Sharing the kinetic energy among the terms of the potential −0.25/r^(3/2) + 4r + r^(3/2)

In the continuum in three dimensions, H = −∇² + V(r) (ħ = 1, mass ½), with V(r) = −0.25/r^(3/2) + 4r + r^(3/2). Bound the lowest level E for ℓ = 0, ℓ = 2 and ℓ = 4 by splitting H into three one-term problems. Errors, in brackets, are relative to the kinetic energy.

Bounds are rounded outwards (lower ones down, upper ones up), and the scaled levels ε are rounded down. Errors come from the printed numbers.

Give each term a share x of T = −∇². The lowest level of a sum is at least the sum of the lowest levels, which by scaling are 0.00390625ε/x³ for −0.25/r^(3/2), 4^(2/3) x^(1/3) ε for 4r and x^(3/7) ε for r^(3/2). Each ε is the level for coefficients of unit size. It depends on λ, where the centrifugal term is (λ² − ¼)/r². Validated node counts bound ε from below. The best shares make ⟨T⟩ equal in the pieces' own ground states. Next, λ²/r² can have its own shares y, so that a piece's kinetic part is proportional to x(−d²/dr² − 1/(4r²)) + yλ²/r², and its own λ is λ√(y/x). The best y make the pieces agree on ⟨1/r²⟩ too. Moments are uncertified, as is a piece's slack, which is its energy in the true state minus its lowest level. Errors are measured from the middle of the true level's interval.

For ℓ = 0, λ = 0.5, and the true level has 6.29956 < E < 6.29957, ⟨T⟩ ≈ 2.73 and ⟨1/r²⟩ ≈ 4.24. With ε = −0.29863, 2.3381 and 2.70809, equal shares give −0.031 + 4.085 + 1.691, or E ≥ 5.74 (20%), and ⟨T⟩ ≈ 0.283, 4.09 and 2.17. Shares 0.188, 0.595 and 0.217 give −0.176 + 4.955 + 1.407, or E ≥ 6.18 (4.4%), with ⟨T⟩ ≈ 2.80, 2.78 and 2.78, and ⟨1/r²⟩ ≈ 6.76, 4.01 and 3.84. With both kinds of share:
term | x | y | own λ | ε | level | ⟨1/r²⟩ | share of slack
−0.25/r^(3/2) | 0.064 | 0.326 | 1.1285 | −0.0102695 | −0.1530 | 4.33 | 85%
4r | 0.676 | 0.504 | 0.43173 | 2.26069 | 4.9995 | 4.33 | 5%
r^(3/2) | 0.26 | 0.17 | 0.40430 | 2.55386 | 1.4337 | 4.32 | 10%
This sums to E ≥ 6.280 (0.72%), so y removes 84% of the error. The radial function exp(−½(r/b)²) has ⟨H⟩ ≈ 1.5/b² − 0.345684/b^(3/2) + 4.51352b + 1.27846b^(3/2). At b = 0.745 that is 2.7026 − 0.5376 + 3.3626 + 0.8221, so E ≤ 6.350 (1.8%). The radial function exp(−½(r/b)^1.6) has ⟨H⟩ ≈ 0.977966/b² − 0.272742/b^(3/2) + 5.57699b + 1.77698b^(3/2). At b = 0.599 that is 2.72565 − 0.58832 + 3.34062 + 0.82380, so E ≤ 6.3018 (0.082%).

For ℓ = 2, λ = 2.5, and the true level has 12.762511 < E < 12.762512, ⟨T⟩ ≈ 4.72 and ⟨1/r²⟩ ≈ 0.557. With ε = −0.000197046, 4.24818 and 5.70515, equal shares give −0.00002 + 7.422 + 3.563, or E ≥ 10.98 (38%), and ⟨T⟩ ≈ 0.000187, 7.42 and 4.58. Shares 0.0264, 0.6576 and 0.316 give −0.0418 + 9.3089 + 3.4821, or E ≥ 12.749 (0.29%), with ⟨T⟩ ≈ 4.75, 4.72 and 4.72, and ⟨1/r²⟩ ≈ 0.668, 0.559 and 0.549. With both kinds of share:
term | x | y | own λ | ε | level | ⟨1/r²⟩
−0.25/r^(3/2) | 0.005 | 0.0316 | 6.2849 | −0.00000123433 | −0.038573 | 0.555
4r | 0.645 | 0.6624 | 2.5335 | 4.27625 | 9.310142 | 0.557
r^(3/2) | 0.35 | 0.306 | 2.3376 | 5.47351 | 3.490330 | 0.558
This sums to E ≥ 12.76189 (0.013%), so y removes 95% of the error. The radial function r² exp(−½(r/b)^1.8) has ⟨H⟩ ≈ 2.6757636/b² − 0.10073745/b^(3/2) + 8.2424334b + 3.0478758b^(3/2). At b = 0.753 that is 4.7190849 − 0.1541695 + 6.2065524 + 1.9915432, so E ≤ 12.76302 (0.011%).

For ℓ = 4, λ = 4.5, and the true level has 17.947047 < E < 17.947048, ⟨T⟩ ≈ 6.57 and ⟨1/r²⟩ ≈ 0.271. With ε = −0.00000809249, 5.79442 and 8.45069, equal shares give −9×10⁻⁷ + 10.124 + 5.277, or E ≥ 15.40 (39%), and ⟨T⟩ ≈ 7.68×10⁻⁶, 10.1 and 6.79. Shares 0.011, 0.637 and 0.352 give −0.02375 + 12.56309 + 5.40198, or E ≥ 17.9413 (0.087%), with ⟨T⟩ ≈ 6.48, 6.57 and 6.58, and ⟨1/r²⟩ ≈ 0.297, 0.272 and 0.269. With both kinds of share:
term | x | y | own λ | ε | level | ⟨1/r²⟩
−0.25/r^(3/2) | 0.0019 | 0.0122 | 11.403 | −0.0000000399661 | −0.022761 | 0.268
4r | 0.6181 | 0.6418 | 4.5855 | 5.85572 | 12.569168 | 0.271
r^(3/2) | 0.38 | 0.346 | 4.2940 | 8.17553 | 5.400366 | 0.271
This sums to E ≥ 17.94677 (0.0042%), so y removes 95% of the error. The radial function r⁴ exp(−½(r/b)^1.8) has ⟨H⟩ ≈ 4.01628744/b² − 0.0633122/b^(3/2) + 10.7165712b + 4.4694843b^(3/2). At b = 0.782 that is 6.5676694 − 0.0915540 + 8.3803587 + 3.0907761, so E ≤ 17.94726 (0.0032%).